Young-diagram inequalities for an SU(4) strip with four sites, one square and one pendant site per cell

For each n ∈ ℤ, the sites aₙ, bₙ, cₙ and dₙ have four states (colours), P swaps two sites, and

H = Σₙ [P(aₙ, bₙ) + P(bₙ, aₙ₊₁) + P(aₙ, cₙ) + P(cₙ, aₙ₊₁) + P(cₙ, dₙ)].

Bound the ground-state energy per cell, e, in exact rationals.

Bounds and percentage ranges are rounded outwards (lower ends down, upper ends up). The gap and percentages come from the printed bounds.

Averaged over n, let x = ⟨P(aₙ, bₙ) + P(bₙ, aₙ₊₁)⟩/2, y = ⟨P(aₙ, cₙ) + P(cₙ, aₙ₊₁)⟩/2 and z = ⟨P(cₙ, dₙ)⟩, so that e = 2x + 2y + z. A block here is two groups of sites, with one coupling inside each and one between them. The sum P(A) of all swaps in a group equals Σ(column − row) over the boxes of its Young diagram, which has at most four rows and is written by row lengths. The swaps across are P(A; B) = P(A ∪ B) − P(A) − P(B), and α⊗β → γ gives the diagrams of A, B and A ∪ B. A block's lowest level, averaged over its images under the lattice's symmetries, is a linear inequality on the means, and a linear program combines these.

Single bonds give x ≥ −1, y ≥ −1 and z ≥ −1, so e ≥ −2 − 2 − 1 = −5. Such blocks of three or four gain nothing in x, y and z alone.

Blocks of five sites:
- P(b₁, c₁, b₂, c₂; a₂) is least for [211]⊗[1] → [2111], at −5 + 2 = −3, so x + y ≥ −3/2 (the last optimum had −2).
Then e = 2(x + y) + z ≥ −3 − 1 = −4. An optimal point is x = −1, y = −1/2, z = −1. Such blocks of six gain nothing in x, y and z alone.

Bring in the uncoupled p = ⟨P(aₙ, dₙ) + P(dₙ, aₙ₊₁)⟩/2 and q = ⟨P(aₙ, aₙ₊₁)⟩, which must cancel in the end:
- P(b₁, c₁, d₁, b₂, c₂; a₂) is least for [221]⊗[1] → [2211], at −5 + 2 = −3, tied with [311]⊗[1] → [3111], so 2x + 2y + p ≥ −3.
- P(a₁, b₁, c₁, b₂, c₂; a₂) is least for [221]⊗[1] → [2211], at −5 + 2 = −3, tied with [311]⊗[1] → [3111], so 2x + 2y + q ≥ −3.
- 2P(a₁, a₂; b₁) − P(a₁, a₂) is least for [11]⊗[1] → [111], at 2(−3 + 1) − (−1) = −3, tied with [2]⊗[1] → [21], so 4x − q ≥ −3.
- 2P(d₁, a₂; c₁) − P(d₁, a₂) is least for [11]⊗[1] → [111], at 2(−3 + 1) − (−1) = −3, tied with [2]⊗[1] → [21], so 2y + 2z − p ≥ −3.
Then e = (2/5)(2x + 2y + p) + (1/5)(2x + 2y + q) + (1/5)(4x − q) + (2/5)(2y + 2z − p) + (1/5)z ≥ −6/5 − 3/5 − 3/5 − 6/5 − 1/5 = −19/5 = −3.8. An optimal point is x = −4/5, y = −3/5, z = −1, p = −1/5, q = −1/5.

All two-group blocks of up to six among seven consecutive sites (ordered a₁, b₁, c₁, d₁, a₂, …), with 17 unknowns, stay at −19/5. The uncoupled p and q were picked with hindsight, by trying subsets of the means in this program's certificate.

From above, take products of antisymmetrized blocks. A swap is −1 inside one, and between blocks its mean is the chance of equal colours. Periods of 1, 2 and 3 cells were searched.
- Single sites, repeated every cell: give colour 1 to a₁, d₁ and colour 2 to b₁, c₁. Then x = 0, y = 0 and z = 0, so e ≤ 0.
- Pairs, repeated every cell: antisymmetrize a₁b₁ in colours {1, 2} and c₁d₁ in colours {3, 4}. Then x = (−1 + 1/2)/2 = −1/4, y = 0 and z = −1, so e ≤ −3/2 = −1.5.
- Up to four sites, repeated every cell: antisymmetrize a₁b₁c₁d₁ in a singlet. Then x = (−1 + 1/4)/2 = −3/8, y = (−1 + 1/4)/2 = −3/8 and z = −1, so e ≤ −5/2 = −2.5.

Numerically, weighted clusters of 8 sites certify e ≥ −3.369 (0.7 s for the best cluster tried), and a matrix-product state of bond dimension 32 certifies e ≤ −3.004 (10 s). The gap between the rational bounds −19/5 and −5/2 is 1.30, about 31% of the best upper bound's depth below the infinite-temperature energy of 1.25. By the numerical bounds, the rational lower bound's own error is 33 to 62% of that gap.

The matrix-product state has x = −0.56156, y = −0.46661, z = −0.94863, p = −0.29251 and q = 0.33701 (uncertified). Its excess over −19/5, which includes its own error, is the sum of each inequality's slack times its multiplier:

inequality | slack | multiplier | product
2x + 2y + p ≥ −3 | 0.65115 | 2/5 | 0.2605
2x + 2y + q ≥ −3 | 1.28067 | 1/5 | 0.2561
4x − q ≥ −3 | 0.41675 | 1/5 | 0.0834
2y + 2z − p ≥ −3 | 0.46203 | 2/5 | 0.1848
z ≥ −1 | 0.05137 | 1/5 | 0.0103

These products, from the rounded means, add up to 0.7951.